Moment hierarchy for the mixed-field Ising antiferromagnet on the J₁–J₂ pyrochlore lattice, J = (1, 0.5), g = 10, h = 1.5

Spins 1/2 with Pauli matrices X, Y, Z sit on the infinite J₁–J₂ pyrochlore lattice. Its 3D cell has four sites (A1 to A4), and A2(0,0,1) is A2 shifted by (0,0,1) cells. Each cell's 36 bonds form two symmetry classes:
class 1, J₁ = 1: A1–A2, A1–A2(0,0,1), A1–A3, A1–A3(1,0,0), A1–A4, A1–A4(0,1,0), A2–A3(1,0,0), A2–A3(0,0,−1), A2–A4(0,1,0), A2–A4(0,0,−1), A3–A4, A3–A4(−1,1,0) (first neighbours, making a connected net)
class 2, J₂ = 0.5: A1–A2(−1,0,0), A1–A2(0,−1,0), A1–A2(1,0,1), A1–A2(0,1,1), A1–A3(0,1,0), A1–A3(0,0,−1), A1–A3(1,−1,0), A1–A3(1,0,1), A1–A4(1,0,0), A1–A4(0,0,−1), A1–A4(−1,1,0), A1–A4(0,1,1), A2–A3, A2–A3(0,1,0), A2–A3(1,0,−1), A2–A3(1,−1,−1), A2–A4, A2–A4(1,0,0), A2–A4(0,1,−1), A2–A4(−1,1,−1), A3–A4(−1,0,0), A3–A4(0,1,0), A3–A4(−1,0,−1), A3–A4(0,1,1) (second neighbours, making a connected net)
H = Σ J ZᵢZⱼ − h Σ Xᵢ − g Σ Zᵢ counts each bond once, with g = 10 and h = 1.5. Bound the ground-state energy per site, e.

Bounds and proved ranges are rounded outwards (lower ends down, upper ends up), and a tiny safety margin can shift even round values. Gaps and percentages come from the printed numbers.

Let z₁, z₂ be the means of ⟨ZZ⟩ over each class, x that of ⟨X⟩ over the sites and m that of ⟨Z⟩ over the sites. Then e = 3z₁ + 3z₂ − 1.5 x − 10m. A site's X term anticommutes with its half of its bonds plus its Z term, of norm 16. Their squares add, so e ≥ −√(1.5² + 16²) ≥ −16.0702.

Any state bounds e from above. These repeat a unit along the given cell vectors, perhaps with commuting or disjoint gates on top, so that interval arithmetic can evaluate them on the infinite lattice.
optimized unit | repeated by | e ≤
four unentangled spins | (1,0,0) (0,1,0) (0,0,1) | −5.2840
four spins with 36 commuting gates exp(−iθSᶻSᶻ), one a bond, in local axes | (1,0,0) (0,1,0) (0,0,1) | −5.2919
one 16-site cluster | (1,0,2) (1,0,0) (1,−2,0) | −5.2882
one 16-site cluster joined by four 4-site gates | (1,0,2) (1,0,0) (1,−2,0) | −5.2905

The matrix ⟨P†Q⟩ over any list of operators is positive semidefinite in every state. A ground state averaged over symmetries keeps its energy, so entries can be equated under translations and 48 point operations, and many vanish or coincide by spin symmetries and time reversal. Optimizing over the remaining entries, or moments, is a semidefinite program, whose dual certificate is verified in interval arithmetic. The list is centred on A1, with 1 included, and reach is the sum of an operator's sites' distances from the centre, in bonds. For example, with A1, A2, A2(−1,0,0), A3 as sites 0 to 3, the matrix's real part includes
P \ Q | Z₀ | Z₁ | Z₂ | Z₃ | iY₀
Z₀ | 1 | z₁ | z₂ | z₁ | x
Z₁ | z₁ | 1 | ⟨Z₁Z₂⟩ | z₂ | 0
Z₂ | z₂ | ⟨Z₁Z₂⟩ | 1 | z₁ | 0
Z₃ | z₁ | z₂ | z₁ | 1 | 0
iY₀ | x | 0 | 0 | 0 | 1

rung | operators added (how many) | moments | e ≥ | relative gap to −5.2919 | uncertified z₁, z₂, x, m | seconds
1 | X, Y, Z to reach 1 (57); H's own bond strings to reach 1 (18) | 83 | −5.4232 | 2.5% | 0.21, 0.20, 0.52, 0.58 | <0.1
2 | H's own bond strings to reach 2 (66) | 226 | −5.4117 | 2.3% | 0.20, 0.19, 0.52, 0.58 | 0.1
3 | other Pauli strings on bonds to reach 1 (144) | 584 | −5.3563 | 1.2% | 0.20, 0.20, 0.52, 0.58 | 0.9

Starting from rung 3's −5.3563, each group of operators is either dropped or extended by one shell:
operators | e ≥ if dropped | next reach (how many) | moments | e ≥ if extended
X, Y, Z | −5.5120 | not run | – | –
H's own bond strings | −5.3629 | not run | – | –
other Pauli strings on bonds | −5.4117 | not run | – | –
Dropping X, Y, Z costs most, 0.1557 or 242% of that rung's gap.

Rung 3 raises the −16.0702 found by hand to −5.3563, with a separate certificate that isn't printed. So −5.3563 ≤ e ≤ −5.2919, which is 0.0079 to 0.0723 below the unentangled state's −5.2840. Minimizing and maximizing a mean under rung 3 and e ≤ −5.2919 bounds it too.
symmetry-averaged mean | rung 3, uncertified | best trial state | proved range
z₁ | 0.202 | 0.131 | 0.032 to 0.425
z₂ | 0.201 | 0.134 | 0.031 to 0.427
x | 0.519 | 0.408 | not run
m | 0.579 | 0.548 | 0.488 to 0.694
ZZ on A1–A1(1,0,0) (2 steps) | 0.708 | not run | 0.427 to 0.911
ZZ on A1–A1(1,−1,0) (2 steps) | 0.714 | not run | 0.402 to 0.914

At other values of h, rung 3 and a state with commuting gates, its repeating unit and angles chosen afresh for each row, give these bounds, beside the rung's uncertified means:
h | e ≥ | e ≤ | relative gap | z₁ | z₂ | x | m | ZZ on A1–A1(1,0,0)
0 | −5.0001 | −4.9999 | 0.0040% | 0.00 | 0.00 | 0.00 | 0.50 | 1.00
0.5 | −5.0338 | −5.0313 | 0.050% | 0.02 | 0.02 | 0.14 | 0.51 | 0.98
1 | −5.1468 | −5.1267 | 0.39% | 0.08 | 0.08 | 0.32 | 0.53 | 0.88
2 | −5.6544 | −5.5680 | 1.6% | 0.29 | 0.29 | 0.66 | 0.61 | 0.56
2.5 | −5.9999 | −5.9400 | 1.0% | 0.31 | 0.31 | 0.72 | 0.60 | 0.48
3.5 | −6.7509 | −6.7137 | 0.55% | 0.29 | 0.30 | 0.78 | 0.58 | 0.40